Heat-bath dynamics of the Blume–Emery–Griffiths chain

Each site of an infinite chain has a spin +, 0 or −. A configuration's weight has a factor 4 for each bond ++ or −−, 1/2 for each bond +− or −+ and 2 for each spin +. At rate 1 each site is redrawn given all the others. Bound the generator's gap Δ in equilibrium.

All bounds are rounded outwards (lower ones down, upper ones up). The percentage width comes from the printed bounds.

Minus the generator is H = Σhᵢ, with projectors hᵢ = 1 − (conditional average over site i). In each context, with a dot for that site, the odds of +:0:− are
128:4:1 in +·+
16:2:1 in +·0 0·+
4:1:2 in +·− −·+
2:1:1 in 0·0
1:1:4 in 0·− −·0
1:2:32 in −·−

Path coupling gives Δ ≥ κ if a one-site difference between two copies always heals faster, by κ, than it spreads. The difference heals at rate 1, and spreads at the total variation by which it shifts a neighbour's law. When the site beyond is +, 0, −, that is:
difference | either side | worst total
+/0 | 16/133, 13/38, 17/42 | 17/21
+/− | 52/133, 77/114, 22/35 | 77/57
0/− | 36/133, 5/12, 26/105 | 5/6
So κ = 1 − 77/57 = −20/57, which fails.

H² is H plus anticommutators, and only nearby ones can be negative. They obey {hᵢ,hⱼ} ≥ −c(hᵢ + hⱼ), with c the largest canonical correlation below 1 between the two sites, given the rest. The leading cases, one for each nonzero value:
context | joint weights | c²
+··+ | [[512,16,4], [16,2,1], [4,1,2]] | (361x − 1)(17689x − 1600) = 0, x = 0.0905
+··0 | [[128,16,8], [4,2,2], [1,1,4]] | 576156x² − 119111x + 700 = 0, x = 0.201
+··− | [[128,32,64], [4,4,16], [1,2,32]] | 265335x² − 57247x + 200 = 0, x = 0.212
0··0 | [[16,2,1], [2,1,1], [1,1,4]] | 207936x² − 87796x + 1225 = 0, x = 0.408
0··− | [[16,4,8], [2,2,8], [1,2,32]] | 9576x² − 3791x + 35 = 0, x = 0.386
−··− | [[4,1,2], [1,1,4], [2,4,64]] | 44100x² − 14569x + 100 = 0, x = 0.323
So c ≤ 0.639: H² ≥ (1 − 2c)H has coefficient −0.278 and fails.

The transfer matrix on +, 0, − is [[16,2,1], [4,2,2], [2,2,8]]/2. From 2x³ − 26x² + 81x − 35 = 0 its top eigenvalue is 8.454, with left vector (1, 0.1538, 0.1468) and right (1, 0.3077, 0.2936). Unrounded, these give P(++) = 0.8678, P(+0) = 0.0334, P(+−) = 0.0159, P(0+) = 0.0334, P(00) = 0.0051, P(0−) = 0.0049, P(−+) = 0.0159, P(−0) = 0.0049, P(−−) = 0.0187.

Upper bounds. A test function Σₓe^(ikx)uₓ gives Δ ≤ f/S, its Dirichlet form over its variance, per site. Below, [w] is 1 where the string w occurs and 0 elsewhere. For u = [−] at k = 0, f sums probability × rate × |change|² over one direction of each move that contributes: +(−→+)+ 0.006415 × 128/133 × 1; +(−→+)0 0.001974 × 16/19 × 1; +(−→+)− 0.007533 × 4/7 × 1; +(−→0)+ 0.006415 × 4/133 × 1; +(−→0)0 0.001974 × 2/19 × 1; +(−→0)− 0.007533 × 1/7 × 1; 0(−→+)+ 0.001974 × 16/19 × 1; 0(−→+)0 0.0006073 × 1/2 × 1; 0(−→+)− 0.002318 × 1/6 × 1; 0(−→0)+ 0.001974 × 2/19 × 1; 0(−→0)0 0.0006073 × 1/4 × 1; 0(−→0)− 0.002318 × 1/6 × 1; −(−→+)+ 0.007533 × 4/7 × 1; −(−→+)0 0.002318 × 1/6 × 1; −(−→+)− 0.008846 × 1/35 × 1; −(−→0)+ 0.007533 × 1/7 × 1; −(−→0)0 0.002318 × 1/6 × 1; −(−→0)− 0.008846 × 2/35 × 1. S is the Fourier sum of the covariances at all distances, and both come from unrounded values. The best few distinct bounds from each length of string, with k the best multiple of π/2 or π/3 for each u:
u | mean | covariance at distance 0, 1, … | k | S | f | Δ ≤
spin | 0.878 | 0.186, 0.0845, 0.0400 | 0 | 0.5086 | 0.1181 | 0.233
[+] | 0.917 | 0.0760, 0.0268, 0.0122 | 0 | 0.176 | 0.0556 | 0.316
[−] | 0.0395 | 0.0380, 0.0171, 0.00811 | 0 | 0.1032 | 0.02363 | 0.229
[+] − [0] | 0.874 | 0.197, 0.0429, 0.0173 | 0 | 0.348 | 0.168 | 0.483
[++] | 0.868 | 0.115, 0.0681, 0.0240 | 0 | 0.340 | 0.146 | 0.430
[−−] | 0.0187 | 0.0183, 0.00850, 0.00384 | 0 | 0.04995 | 0.01534 | 0.308
[+++] | 0.821 | 0.147, 0.103, 0.0610 | 0 | 0.554 | 0.283 | 0.511
[−−−] | 0.00885 | 0.00877, 0.00411, 0.00190 | 0 | 0.02406 | 0.009073 | 0.378
Optimizing u on 2, 3, 4, 5 sites (6, 18, 54, 162 parameters, 0.2 s) gives Δ ≤ 0.208, 0.196, 0.191, 0.188 at k = 0.

Lower bounds. Let εₘ be the least nonzero level of m consecutive terms with the worst fixed boundary. Terms more than 1 apart commute, so their products are ≥ 0, and ‖h‖ ≤ 1. Squaring the block and adding its translates, as Knabe did, then gives Δ ≥ (mεₘ − 1)/(m − 1), which no length below makes positive. A semidefinite program also finds a γ for which H² − γH splits into positive m-term pieces and positive distant products, so Δ ≥ γ.
m | largest matrix | εₘ ≥ | that boundary | unknowns in the program | γ | seconds
2 | 9 | 0.3614 | 0…0 | 27 | fails (≈ −0.026) | 0.03
3 | 27 | 0.2212 | 0…− | 324 | 0.0436 | 0.2
4 | 81 | 0.1531 | −…− | 3159 | 0.0823 | 15
5 | 243 | 0.1227 | −…− | – | not run | 0.4

So 0.0823 ≤ Δ ≤ 0.188, a width of 56% of the upper bound.